Torsional levels of 1,2,4-pentatriene

Let φ be the C–C–C–C dihedral angle of 1,2,4-pentatriene (SMILES C=C=CC=C). In cm⁻¹, on 2π-periodic functions,

H = −(d/dφ)F(d/dφ) + V, F = 2.22 + 0.75 cos φ + 0.38 cos 2φ + 0.12 cos 3φ,
V = 1301 + 163 cos φ − 871 cos 2φ + 278 cos 3φ + 26 cos 4φ + 15 cos 5φ.

V was fitted to MP2/def2-TZVP energies along a relaxed scan (rms error 4 cm⁻¹), and F to the inverse reduced moment of inertia; the rounded numbers define H. Let E₀ < E₁ < … be the levels whose states are even in φ. Bound the ground level E₀ and the spacings above it, and find what they prove about the shape of 1,2,4-pentatriene. All claims are about this model, not about experiment.

Bounds, including derived ones, the tabulated min U and any figure marked "at least", are rounded outwards (lower ones down, upper ones up). Percentages come from the printed numbers.

Between 0° and 180°, V peaks at 98° (2241.1). The well at 0° has V = 912.000 and V″ = 28.0000, so its harmonic quantum is √(2·3.47000·28.0000) = 13.940 and its harmonic ground level 918.970. The well at 180° has V = 0.000 and V″ = 6108.00, so its harmonic quantum is √(2·1.73000·6108.00) = 145.374 and its harmonic ground level 72.687.

For any S(φ), Barta's inequality with exp S gives E₀ ≥ min U, where U = V − (FS′)′ − FS′². A cosine series S makes U a polynomial in cos φ, whose minimum is checked by Sturm's theorem.

S = −28.6 cos φ gives U ≈ 470.8 − 23.9 cos φ − 136.5 cos 2φ + 366.0 cos 3φ + 96.8 cos 4φ + 39.5 cos 5φ, with the minima 57.3 at 49° and 49.5 at 180°.

S = −29.12283 cos φ + 3.13715 cos 2φ gives a U with the minima 599 at 50°, 72.09160 at 169° and 72.09157 at 180°.

S = −32.47972 cos φ + 1.79082 cos 2φ − 0.225447 cos 3φ gives a U with the minima 72.09303 at 53°, 72.09260 at 169° and 72.09260 at 180°.

cosines in S | best min U found | distance to the upper bound 72.096236, relative to the zero-point energy 72.1 | time
1 | 49.4 | 31% | 80 ms
2 | 72.0915 | 0.0066% | 100 ms
3 | 72.0925 | 0.0052% | 200 ms
4 | 72.096228 | 1.1×10⁻⁵% | 300 ms

Excited levels need another argument. Keep cos mφ for m ≤ M. Within the omitted waves H ≥ 1.73m², and only the first 5 of them couple back, so a finite matrix bounds every level from below. That floor passes E₄ only from m ≈ √(934.9/1.73) = 23.2. The upper ends are Ritz values, and the results after this table use M = 48. Rows that would repeat the one above are left out.

M | E₀ | E₄ | time
6 | [−212, 143] | [209, 1615] | 9 ms
12 | [−19, 77] | [442, 1068] | 20 ms
18 | [71.88, 72.17] | [732, 1041] | 20 ms
24 | [72.09591, 72.09647] | [934.874328, 934.874329] | 30 ms
30 | [72.096235, 72.096236] | [934.874328, 934.874329] | 30 ms

In this table Barta's bound with 4 cosines is passed at M = 30. The lowest harmonic level, 72.687, is too high by at least 0.59.

With E₁ in [354.7576, 354.7577], the spacing E₁ − E₀ is 282.66 to 282.67. The same truncation works in the other sector, where the bounds are subtracted before rounding. Among sin mφ, the lowest level is 142.69 to 142.70 above E₀. E₀ is about 2169.0 below the lowest peak, at 98°.

Which levels belong to the well at 0°? A Ritz vector's residual, over the certified distance to the neighbouring levels, bounds the error in any probability (Davis–Kahan), here by 4×10⁻⁶. The weights from 0° to 98°, with its symmetric images, are:

level | energy | weight
E₀ | [72.096235, 72.096236] | ≤ 0.001
E₁ | [354.7576, 354.7577] | ≤ 0.001
E₂ | [626.2533, 626.2534] | ≤ 0.001
E₃ | [885.9778, 885.9779] | ≤ 0.001
E₄ | [934.874328, 934.874329] | ≥ 0.999

So E₄ is the first of these levels to lie mostly in that range, and it is below the well's rim, 2241.1. That conformer of 1,2,4-pentatriene is 862.77 to 862.78 cm⁻¹ above the ground level. Against the well at 180°, the minima alone would say 912.00, and the harmonic levels 846.28.

Gaps and ratios use the printed bounds unless stated. Intermediate decimals and uncertified values are each rounded from full precision.